Two-electron density-matrix bounds for the phenoxyl radical (C₆H₅O), (9e, 9o)

The model geometry is planar C2v, with these bond lengths in Å: C1–O 1.24; C1–C2, C1–C6 1.45; C2–C3, C5–C6 1.37; C3–C4, C4–C5 1.40; C2–H1, C6–H5 1.08; C3–H2, C5–H4 1.08; C4–H3 1.08. Angles: C6–C1–C2 116°, C3–C2–C1 121°, H1–C2–C1 117°, H2–C3–C2 120°. H is the Coulomb Hamiltonian of 9 electrons in the 9 natural orbitals of a ²B₁ CASSCF/6-31G solution, with 20 inner orbitals (12 a₁, 8 b₂) kept full. This finite model is defined by its integrals in double precision, and its lower bounds say nothing about the continuum.

Orbitals (C2v labels; main atomic weights):
1 (a₁): σ(C1–O); O 2p 64%, C1 2p 26%
2 (b₁): π(C–O, C–C); C2/C6 2p 26%, C3/C5 2p 25%, C1 2p 23%
3 (b₁): π(C–O, C–C); O 2p 36%, C3/C5 2p 24%, C4 2p 21%
4 (a₂): π(C2–C3, C5–C6); C3/C5 2p 50%, C2/C6 2p 50%
5 (b₁): nonbonding π; C2/C6 2p 41%, C4 2p 31%
6 (a₂): π*(C2–C3, C5–C6); C2/C6 2p 50%, C3/C5 2p 49%
7 (b₁): π*(C–O, C–C); C1 2p 30%, C4 2p 25%, C3/C5 2p 25%
8 (b₁): π*(C–O, C–C); C2/C6 2p 31%, C3/C5 2p 26%, C1 2p 24%
9 (a₁): σ*(C1–O); C1 2p 31%, O 2p 25%, C1 2s 22%

The determinant Φ with occupations |222210000⟩ and unpaired spins up lies at −304.8088 hartree. E is H's lowest doublet eigenvalue, in millihartree (mEh) from there, and −E will be called the correlation energy. How closely does each positivity condition bound E, and what does it forbid?

Energy bounds are rounded outwards (lower ones down, upper ones up). The gaps and percentages that follow come from the printed numbers, and are rounded down where marked ≥.

⟨H⟩ is linear in the one- and two-electron density matrices (the moments), so its minimum under conditions that every state obeys is a lower bound, here certified in interval arithmetic. The minimizing moments are called the optimum. With annihilators a, occupations n = a†a and their total N, ⟨B†B⟩ ≥ 0 for any linear combination B of monomials aa (D), a†a† (Q) or a†a (G). For aaa (T1) or a†aa (T2), the three-electron terms cancel in ⟨B†B + BB†⟩ ≥ 0. With S_z = S = 1/2, the sum rules are ⟨X(N↑ − 5)⟩ = ⟨X(N↓ − 4)⟩ = ⟨XS₊⟩ = 0 for X = 1 or a†a. They fix 10 ↑↑, 20 ↑↓ and 6 ↓↓ electron pairs, and 6, 20 and 10 hole pairs. The 1,455 distinct moments fill blocks of these sizes.
operators | A₁ | A₂ | B₁ | B₂
D, Q, ΔS_z = 0 | 33 | 8 | 20 | 20
D, Q, ΔS_z = ±1 | 12 | 4 | 10 | 10
G, ΔS_z = 0 | 66 | 16 | 40 | 40
G, ΔS_z = ±1 | 33 | 8 | 20 | 20
T1, ΔS_z = ±1/2 | 82 | 82 | 100 | 60
T1, ΔS_z = ±3/2 | 22 | 22 | 20 | 20
T2, ΔS_z = ±1/2 | 264 | 264 | 345 | 180
T2, ΔS_z = ±3/2 | 82 | 82 | 100 | 60

H couples Φ by V = 48 mEh to a function with occupations |222111000⟩ that lies Δ = 302 above it, so those two alone reach about Δ/2 − √(V² + Δ²/4) = −7.4. Full CI (2,308 ²B₁ functions) gives a state Ψ with the leading weights |222210000⟩ 0.819, |222111000⟩ 0.033, |221210100⟩ 0.032, |222012000⟩ 0.019, |212210010⟩ 0.0091, |220210200⟩ 0.0082 and occupations 1.977, 1.947, 1.903, 1.880, 1.007, 0.119, 0.097, 0.048, 0.023. Ψ proves E ≤ −151.956 and is numerically exact, so a lower bound's gap to that is its own slack. Among cheaper upper bounds, CISD (139 functions) gives −135.4, CISDT (571 functions) gives −144.5 and CISDTQ (1,345 functions) gives −151.28, with excitations counted by orbital occupations.

In the ladder, Pauli caps each spin orbital at one electron. An eigenvalue is the least value of a condition's mean square over B with coefficients of norm 1, and the last column has those below −10⁻⁵ of the next two conditions, at each optimum.
conditions | E ≥ | gap | gap over −E | seconds | eigenvalues
D | −6416 | 6264.044 | 4122% | 0.7 | Q −3.5, G −16
D+Pauli | −4495 | 4343.044 | 2858% | 1.0 | Q −1.0, G −6.6
DQ | −1212 | 1060.044 | 698% | 0.9 | G −2.6, T1 −0.47
DG | −173.6 | 21.644 | 14% | 1.2 | Q −0.030, T1 −0.032
DQG | −168.75 | 16.794 | 11% | 1.4 | T1 −0.018, T2 −0.027
DQG+T1 | −157.37 | 5.414 | 3.6% | 2.7 | T2 −0.0056
DQG+T2 | −152.734 | 0.778 | 0.51% | 20 | T1 −0.00008
DQG+T1+T2 | −152.726 | 0.770 | 0.51% | 21 | –

D alone lets orbital 1 [σ(C1–O)] hold 4.32 electrons, and Pauli closes 31% of the D gap.

The D+Pauli optimum violates Q, for example on orbital 1 [σ(C1–O)]. For B = a†₁↑a†₁↓, B†B = (1−n₁↑)(1−n₁↓) = 1 − n₁↑ − n₁↓ + n₁↑n₁↓ has the mean 0.006 in Ψ, but −0.919 in that optimum. In all, Q closes 76% of the D+Pauli gap. Imposing this inequality alone gives E ≥ −4000, or 15% of the gain from Q.

The DQ optimum violates G, for example on orbitals 1 [σ(C1–O)], 4 [π(C2–C3, C5–C6)] and 6 [π*(C2–C3, C5–C6)]. Take B₁ = a†₁↓a₆↑ and B₂ = a†₁↓a₄↑.
rounded mean of | Ψ | DQ
B₁†B₁ = (1−n₁↓)n₆↑ = n₆↑ − n₁↓n₆↑ | 0.001 | 0.005
B₂†B₂ = (1−n₁↓)n₄↑ = n₄↑ − n₁↓n₄↑ | 0.011 | −0.090
B₁†B₂ = (1 − n₁↓)a†₆↑a₄↑ | 0.001 | 0.472
The last column's −0.090 for B₂ is already impossible, and the cross term makes it worse. For B = B₁ − B₂, ⟨B†B⟩ = 0.005 − 0.090 − 2×0.472 = −1.029, against 0.010 in Ψ. In all, G closes 98% of the DQ gap. Imposing this 2×2 block alone gains next to nothing. All of G on these 3 orbitals gives E ≥ −1182, or 2.9% of the gain from G.

The DG optimum violates Q, for example on orbitals 3 [π(C–O, C–C)], 4 [π(C2–C3, C5–C6)], 6 [π*(C2–C3, C5–C6)] and 7 [π*(C–O, C–C)]. Take B₁ = a†₃↑a†₇↑ and B₂ = a†₄↑a†₆↑.
rounded mean of | Ψ | DG
B₁†B₁ = (1−n₃↑)(1−n₇↑) = 1 − n₃↑ − n₇↑ + n₃↑n₇↑ | 0.011 | 0.003
B₂†B₂ = (1−n₄↑)(1−n₆↑) = 1 − n₄↑ − n₆↑ + n₄↑n₆↑ | 0.010 | 0.001
B₁†B₂ = a₇↑a₃↑a†₄↑a†₆↑ = a†₄↑a†₆↑a₇↑a₃↑ | −0.003 | −0.010
In the last column the cross term's size exceeds the Cauchy–Schwarz limit √(0.003×0.001) = 0.002. For B = B₁ + B₂, ⟨B†B⟩ = 0.003 + 0.001 − 2×0.010 = −0.016, against 0.015 in Ψ. In all, Q closes 22% of the DG gap. Imposing this 2×2 block alone gains next to nothing. All of Q on these 4 orbitals gains next to nothing.

The DQG optimum violates T1, for example on orbitals 1 [σ(C1–O)], 5 [nonbonding π] and 9 [σ*(C1–O)]. For B = a₉↓a₅↑a₁↓ (braces are anticommutators), {B†, B} = n₁↓n₅↑n₉↓ + (1−n₁↓)(1−n₅↑)(1−n₉↓) = 1 − n₁↓ − n₅↑ − n₉↓ + n₁↓n₅↑ + n₁↓n₉↓ + n₅↑n₉↓ has the mean 0.001 in Ψ, but −0.003 in that optimum. In all, T1 closes 68% of the DQG gap. Imposing this inequality alone gives E ≥ −168.71, or 0.4% of the gain from T1. All of T1 on these 3 orbitals gives E ≥ −168.63, or 1.1% of that gain.

The DQG optimum violates T2, for example on orbitals 1 [σ(C1–O)], 5 [nonbonding π] and 9 [σ*(C1–O)]. For B = a†₅↓a₉↓a₁↓, {B†, B} = n₁↓(1−n₅↓)n₉↓ + (1−n₁↓)n₅↓(1−n₉↓) = n₅↓ − n₁↓n₅↓ + n₁↓n₉↓ − n₅↓n₉↓ has the mean 0.001 in Ψ, but −0.003 in that optimum. In all, T2 closes 95% of the DQG gap. Imposing this inequality alone gives E ≥ −168.72, or 0.2% of the gain from T2. All of T2 on these 3 orbitals gives E ≥ −168.66, or 0.6% of that gain.

The DQG+T1 optimum violates T2, for example on orbitals 1 [σ(C1–O)], 2, 3 [π(C–O, C–C)] and 9 [σ*(C1–O)]. Take B₁ = a†₃↓a₉↓a₁↓ and B₂ = a†₂↓a₉↓a₁↓.
rounded mean of | Ψ | DQG+T1
{B₁†, B₁} = n₁↓(1−n₃↓)n₉↓ + (1−n₁↓)n₃↓(1−n₉↓) = n₃↓ − n₁↓n₃↓ + n₁↓n₉↓ − n₃↓n₉↓ | 0.00095 | 0.00069
{B₂†, B₂} = n₁↓(1−n₂↓)n₉↓ + (1−n₁↓)n₂↓(1−n₉↓) | 0.00081 | 0.00039
{B₁†, B₂} = −[n₁↓n₉↓ − (1−n₁↓)(1−n₉↓)]a†₂↓a₃↓ = (1 − n₁↓ − n₉↓)a†₂↓a₃↓ | 0.00025 | 0.00065
In the last column the cross term's size exceeds the Cauchy–Schwarz limit √(0.00069×0.00039) = 0.00052. For B = B₁ − B₂, ⟨B†B + BB†⟩ = 0.00069 + 0.00039 − 2×0.00065 = −0.00022, against 0.00126 in Ψ. In all, T2 closes 86% of the DQG+T1 gap. Imposing this 2×2 block alone gains next to nothing. All of T2 on these 4 orbitals gains next to nothing.

The optima's moments, here and above, are uncertified. In this selection, n with no arrow counts both spins, and S is an orbital's spin.
rounded mean of | Ψ | DQG+T1+T2 | DQG+T1 | DQG | DQ
n₁ | 1.977 | 1.977 | 1.975 | 1.974 | 1.274
n₂ | 1.947 | 1.946 | 1.946 | 1.941 | 1.142
n₃ | 1.903 | 1.902 | 1.896 | 1.893 | 1.035
n₄ | 1.880 | 1.878 | 1.869 | 1.859 | 1.003
n₅ | 1.007 | 1.007 | 1.011 | 1.015 | 1.022
n₆ | 0.119 | 0.121 | 0.127 | 0.131 | 0.998
n₇ | 0.097 | 0.098 | 0.103 | 0.108 | 0.966
n₈ | 0.048 | 0.048 | 0.047 | 0.054 | 0.833
n₉ | 0.023 | 0.023 | 0.024 | 0.025 | 0.726
a†₆↑a†₆↓a₄↓a₄↑ | −0.140 | −0.141 | −0.140 | −0.138 | 0.270
a†₇↑a†₇↓a₃↓a₃↑ | −0.094 | −0.094 | −0.095 | −0.092 | −0.335
a†₉↑a†₉↓a₁↓a₁↑ | −0.073 | −0.073 | −0.074 | −0.077 | −0.060
S₅·S₇ | −0.017 | −0.018 | −0.020 | −0.024 | 0.010
S₄·S₅ | −0.017 | −0.017 | −0.016 | −0.012 | 0.186

So −152.726 ≤ E ≤ −151.956. CISD provably holds at least 135.4/168.75 ≥ 80.2% of the correlation energy by DQG, and 135.4/152.726 ≥ 88.6% by DQG+T1+T2.